Ground-state phase diagram of the Ising model on the AlB₂-type lattice

The infinite AlB₂-type lattice consists of the integer points (x, y, z) with z even and x − y divisible by 3 (type A), or z odd and x − y not divisible by 3 (type B), with metric R² = 2x² + 2xy + 2y² + z². Each site has a spin σ = ±1, and H = Σ J σᵢσⱼ, counting each pair once, with couplings labelled by symmetry class.

class | R² | example | pairs per site
1 | 2 | (1,0,1) to (0,1,1), B–B | 1
2 | 3 | (0,0,0) to (1,0,1), A–B | 4
3′ | 4 | (0,0,0) to (0,0,2), A–A | 1/3
4 | 6 | (0,1,−1) to (1,0,1), B–B, Δz = ±2 | 2

Bound the ground-state energy per site, E₀, for all real J₁, J₂, J₃′ and J₄.

With spatial averages C = ⟨σᵢσⱼ⟩, the energy per site is E = J₁C₁ + 4J₂C₂ + (1/3)J₃′C₃′ + 2J₄C₄. An inequality that holds in every state of a small cluster can be averaged over all the cluster's symmetry images. That makes it a linear constraint on these moments in any configuration, periodic or not. Below, a, b, c, … are the values on a cluster's sites, in order, and brackets give the classes of their pairs.

On the right triangle a (0,1,−1), b (0,0,0), c (1,0,1) [ab, bc in class 2; ac in 4], ⟨(a−b+c)²⟩ = 3 − 4C₂ + 2C₄ ≥ 1, as the sum is odd, so L₁ = 1 − 2C₂ + C₄ ≥ 0.
On the triangle a (0,0,0), b (1,0,1), c (0,0,2) [ab, bc in 2; ac in 3′], (a−b+c)² ≥ 1 gives L₂ = 1 − 2C₂ + C₃′ ≥ 0.
On the sites of L₁, (a+b+c)² ≥ 1 gives L₃ = 1 + 2C₂ + C₄ ≥ 0.
On the sites of L₂, (a+b+c)² ≥ 1 gives L₄ = 1 + 2C₂ + C₃′ ≥ 0.
On (0,0,0), (1,0,1), (0,1,1) [bc in 1; ab, ac in 2], (b+c−a)² ≥ 1 gives L₅ = 1 + C₁ − 2C₂ ≥ 0.
On the sites of L₅, (a+b+c)² ≥ 1 gives L₆ = 1 + C₁ + 2C₂ ≥ 0.

These, with the obvious 1 − C₁ ≥ 0, 1 − C₃′ ≥ 0 and 1 − C₄ ≥ 0, enclose a polytope with 9 vertices. As E is linear, its least value at a vertex bounds E₀ from below.

vertex | k with Lₖ = 0 | C₁ | C₂ | C₃′ | C₄ | E
I | 1, 2, 5 | 1 | 1 | 1 | 1 | (3J₁ + 12J₂ + J₃′ + 6J₄)/3
II | 3, 4, 6 | 1 | −1 | 1 | 1 | (3J₁ − 12J₂ + J₃′ + 6J₄)/3
III | 1, 3, 5, 6 | −1 | 0 | 1 | −1 | (J₃′ − 3J₁ − 6J₄)/3
IV | 1, 3 | 1 | 0 | 1 | −1 | (3J₁ + J₃′ − 6J₄)/3
V | 2, 4 | 1 | 0 | −1 | 1 | (3J₁ − J₃′ + 6J₄)/3
VI | 1, 2, 3, 4 | 1 | 0 | −1 | −1 | (3J₁ − J₃′ − 6J₄)/3
VII | 5, 6 | −1 | 0 | 1 | 1 | (J₃′ + 6J₄ − 3J₁)/3
VIII | 2, 4, 5, 6 | −1 | 0 | −1 | 1 | (6J₄ − 3J₁ − J₃′)/3
IX | 1, 2, 3, 4, 5, 6 | −1 | 0 | −1 | −1 | (−3J₁ − J₃′ − 6J₄)/3

Periodic structures realize these:
I: σ = +1 everywhere.
II: σ = −1 on type A and σ = +1 on type B.
III: σ = −1 only where x − y ≡ 1 mod 3 (3-site cell).
IV: σ = +1 only where z ≡ 1 mod 4 (6-site cell).
V: σ = +1 only where z ≡ 0 mod 4 (6-site cell).
VI: σ = −1 only where z ≡ 0, 3 mod 4 (6-site cell).
VII: σ = +1 only where 4x − 4y + 3z ≡ 1, 11 mod 12 (6-site cell).
VIII: σ = −1 only where 4x − 4y + 3z ≡ 0, 5, 7 mod 12 (6-site cell).
IX: σ = −1 only where 4x − 4y + 3z ≡ 0, 1, 7 mod 12 (6-site cell).

As all 9 are realized, the bound is always exact. A realized vertex is a ground state wherever no adjacent vertex (in brackets) is lower, for example:
VII: J₁ + 2J₂ ≥ 0 (I), J₁ ≥ 2J₂ (II), J₄ ≤ 0 (III), J₃′ ≤ 0 (VIII).
VIII: 3J₁ + 6J₂ + J₃′ ≥ 0 (I), 3J₁ + J₃′ ≥ 6J₂ (II), J₁ ≥ 0 (V), J₃′ ≥ 0 (VII), J₄ ≤ 0 (IX).
IX: 3J₁ + 6J₂ + J₃′ + 6J₄ ≥ 0 (I), 3J₁ + J₃′ + 6J₄ ≥ 6J₂ (II), J₃′ ≥ 0 (III), J₁ ≥ 0 (VI), J₄ ≥ 0 (VIII).

The last table starts from the box in which each moment has its own range, and admits the Lₖ by cluster size. It counts the region's vertices and those that a structure realizes. The searches whose results were kept took 0.8 s.

inequalities | vertices | realized | relative volume
none | 16 | 2 | 4.00
up to 3 sites | 9 | 9 | 1.00